Weighted clusters for a compass-type model on the octahedral lattice, K = (−1, −1)

Spins 1/2 with Pauli matrices σ = (X, Y, Z) sit on the infinite octahedral lattice (corner-sharing octahedra, as the anions of a cubic perovskite). Its 3D cell has three sites (A1 to A3), and A3(−1,0,0) is A3 shifted by (−1,0,0) cells. Each cell's twelve bonds form two symmetry classes:
class 1, K₁ = −1: x-bonds A1–A2, A1–A3(−1,0,0), A2–A3(0,1,−1); y-bonds A1–A2(−1,0,1), A1–A3(0,1,0), A2–A3 (making a connected net)
class 2, K₂ = −1: x-bonds A1–A2(0,0,1), A1–A3, A2–A3(0,0,−1); y-bonds A1–A2(−1,0,0), A1–A3(−1,1,0), A2–A3(0,1,0) (making sheets)
H = Σ K σᵞᵢσᵞⱼ counts each bond once. Here γ is the bond's own axis. Bound the ground-state energy per site, e.

Bounds are rounded outwards (lower ones down, upper ones up). Unless stated otherwise, gaps and percentages come from the printed numbers.

Let k₁, k₂ be the means of ⟨σᵞσᵞ⟩ over each class. Then e = −2k₁ − 2k₂. A symmetry that permutes the bonds' axes permutes X, Y and Z with them, by a rotation that includes time reversal if the permutation is odd. A site's half of its bonds splits by axis into anticommuting sums, with norms (2, 2) at A1. Their squares add, so e ≥ −√(2² + 2²) ≥ −2.8285.

Any state bounds e from above. These repeat a unit along the given cell vectors, perhaps with commuting or disjoint gates on top, so that interval arithmetic can evaluate them on the infinite lattice.
optimized unit | repeated by | e ≤
three unentangled spins | (1,0,0) (0,1,0) (0,0,1) | −2 + 10⁻⁶
three spins with 12 commuting gates exp(−iθSᶻSᶻ), one a bond, in local axes | (1,0,0) (0,1,0) (0,0,1) | −2.1319
one 12-site cluster | (1,1,0) (1,0,−2) (1,−1,0) | −2.0787
one 12-site cluster joined by three 4-site gates | (1,0,1) (1,0,−1) (0,2,0) | −2.1145

For Anderson's cluster bound, spread one cell's total couplings, −6 for k₁ and −6 for k₂, over the matching terms in a cluster, to make an operator W. Averaged over its symmetry copies, ⟨W⟩ = 3e in the ground state, so e ≥ λ/3 for its lowest eigenvalue λ. The weights can be tuned, and other terms added with weights that cancel over equivalent places, since neither changes that average. These are six of 47 clusters tried with tuned weights, each the best trade-off of bound and simplicity in its size range, except IV, picked as a weaker contrast:
I, A1 with four of its eight neighbours: A1, A2(−1,0,0), A2(0,0,1), A3(−1,0,0), A3(0,1,0)
II, A1 with six of its eight neighbours: A1, A2(−1,0,0), A2(0,0,1), A3(−1,0,0), A3(0,1,0), A3, A3(−1,1,0)
III, a triangle with six of its 15 neighbours: A1, A2, A3, A1(1,0,0), A2(0,0,1), A3(0,1,0), A1(0,0,−1), A2(−1,0,0), A3(0,0,−1)
IV, a class-2 triangle with six of its 15 neighbours: A1, A3, A2(0,0,1), A2, A1(1,0,0), A3(0,1,0), A1(0,−1,0), A3(0,0,1), A2(−1,0,1)
V, A1 with its eight neighbours and two further sites: A1, A2(−1,0,0), A2(0,0,1), A3(−1,0,0), A3(0,1,0), A2, A2(−1,0,1), A3, A3(−1,1,0), A1(1,0,0), A1(−1,0,0)
VI, a class-2 triangle with nine of its 15 neighbours: A1, A3, A2(0,0,1), A2, A1(1,0,0), A3(0,1,0), A1(0,−1,0), A3(0,0,1), A2(−1,0,1), A1(0,0,1), A3(−1,0,0), A2(0,−1,1)

The table has certified lower bounds on e, with the number of free weights in brackets. The gap is from a row's best bound to the best trial state's energy, relative to that energy's magnitude, 2.1319.
cluster | sites | bonds by class | equal weights | tuned weights | added pair terms | added four-site terms | gap | seconds
I | 5 | 4+2 | −2.6818 | −2.6107 (1) | −2.5488 (3) | none free | 20% | 0.1
II | 7 | 4+6 | −2.8904 | −2.4440 (3) | −2.3813 (11) | none free | 12% | 0.4
III | 9 | 7+10 | −2.4487 | −2.3607 (15) | −2.3016 (77) | not run | 8.0% | 13
IV | 9 | 9+6 | −2.6483 | −2.5312 (3) | −2.4251 (12) | not run | 14% | 0.4
V | 11 | 12+12 | −2.4557 | −2.3308 (10) | −2.2374 (39) | not run | 4.9% | 11
VI | 12 | 12+12 | −2.4056 | −2.3471 (6) | −2.2847 (30) | not run | 7.2% | 7
On V, tuned weights close 39% of the gap from −2.4557 and added pair terms 29%. The 11 sites of V beat the 12 of VI by 0.0473.

Number the sites of V from 1 to 11. Each row's terms share its weight evenly.
for | terms | equal weight | mean in a ground state of that W | tuned weight
k₁ | 1–4, 1–5 | −1 | 0.606 | −1.2
k₁ | 1–6, 1–7 | −1 | 0.358 | −2.5
k₁ | 2–4, 3–5 | −1 | 0.411 | −0.7
k₁ | 2–11, 3–10 | −1 | 0.556 | −0.6
k₁ | 6–8, 7–9 | −1 | 0.564 | −0.7
k₁ | 8–10, 9–11 | −1 | 0.428 | −0.3
k₂ | 1–2, 1–3 | −1 | 0.603 | −2.8
k₂ | 1–8, 1–9 | −1 | 0.604 | −2.5
k₂ | 2–9, 3–8 | −1 | 0.726 | 0.8
k₂ | 4–7, 5–6 | −1 | 0.845 | −0.9
k₂ | 4–11, 5–10 | −1 | 0.830 | 0.1
k₂ | 6–10, 7–11 | −1 | 0.837 | −0.7
Equal weights let k₁ be 0.358 on 1–6 but 0.606 on the equivalent 1–4. Tuning gives these two terms the weights −1.3 and −0.60, and both means become 0.560 in a mixture of the tuned W's lowest states. With these rounded weights, interval Cholesky factorization proves W ≥ −6.9927, so e ≥ −2.3309. The table's −2.3308 comes from a separate certificate, with the weights tuned to seven decimals.

That optimum still tells apart operators that the lattice makes equivalent. Added terms equalize the sets (a), (b) and (c) in turn, each the best of up to four tried, using eleven of the 29 further free weights.
set | added terms | mean just before its turn | weight
(a) | X₁X₅, Y₁Y₄ | 0.447 | −0.93
(a) | X₁X₇, Y₁Y₆ | 0.481 | −0.09
(a) | X₂X₄, Y₃Y₅ | 0.507 | −0.05
(a) | X₃X₁₀, Y₂Y₁₁ | 0.605 | 0.25
(a) | X₆X₈, Y₇Y₉ | 0.651 | 0.69
(a) | X₉X₁₁, Y₈Y₁₀ | 0.545 | 0.13
(b) | X₁X₁₀, Y₁Y₁₁ | 0.444 | −0.7
(b) | X₁X₁₁, Y₁Y₁₀ | 0.479 | −0.14
(b) | X₂X₇, Y₃Y₆ | 0.513 | −0.14
(b) | X₃X₆, Y₂Y₇ | 0.587 | 0.69
(b) | X₄X₉, Y₅Y₈ | 0.511 | 0.1
(b) | X₅X₈, Y₄Y₉ | 0.531 | 0.19
(c) | X₄X₈, Y₅Y₉ | 0.593 | 0.48
(c) | X₅X₉, Y₄Y₈ | 0.475 | −0.48
The twelve earlier weights are now −1.75, −3.09, −0.07, −0.35, −0.57, −0.17, −2.71, −3.08, 0.37, −0.27, −0.16, −0.15. With this rounding, W ≥ −6.7548, so e ≥ −2.2516, a gain of 0.0793. With unrounded weights, the three steps bring 60%, 29% and 11% of the gain. The table's −2.2374 comes from a separate certificate, with all 39 free weights tuned to seven decimals.

The best lower bound is the table's entry for V with added pair terms, whose certificate isn't printed. So −2.2374 ≤ e ≤ −2.1319, which is 0.1319 to 0.2374 below the unentangled state's −2. Diagonalizing 12 sites with periods (1,1,1) (1,1,−1) (1,−1,1) gives an uncertified −2.2159.
uncertified mean | optimum of cluster V | best trial state | difference × coefficient in e
k₁ | 0.5572 | 0.5260 | 0.0624
k₂ | 0.5614 | 0.5399 | 0.0430
The last column adds up to 0.1054, which differs from cluster V's gap of 0.1055 owing to rounding.

Retuning cluster V, without added terms, at other values of K₂ gives these bounds, beside its uncertified means:
K₂ | e ≥ | k₁ | k₂
−1.75 | −3.2517 | 0.54 | 0.62
−1.5 | −2.9426 | 0.55 | 0.62
−1.25 | −2.6353 | 0.55 | 0.61
−0.75 | −2.0310 | 0.57 | 0.59
−0.5 | −1.7404 | 0.59 | 0.57
0 | −1.2414 | 0.62 | −0.01
Used as a trial state at another K₂, the original ground state has energy e + (2k₂)(K₂ + 1), which can't be below that row's bound. Since e ≤ −2.1319, K₂ = 0 gives k₂ ≥ (−1.2414 + 2.1319)/2 ≥ 0.445 and K₂ = −1.75 gives k₂ ≤ (−3.2517 + 2.1319)/(−1.5) ≤ 0.747.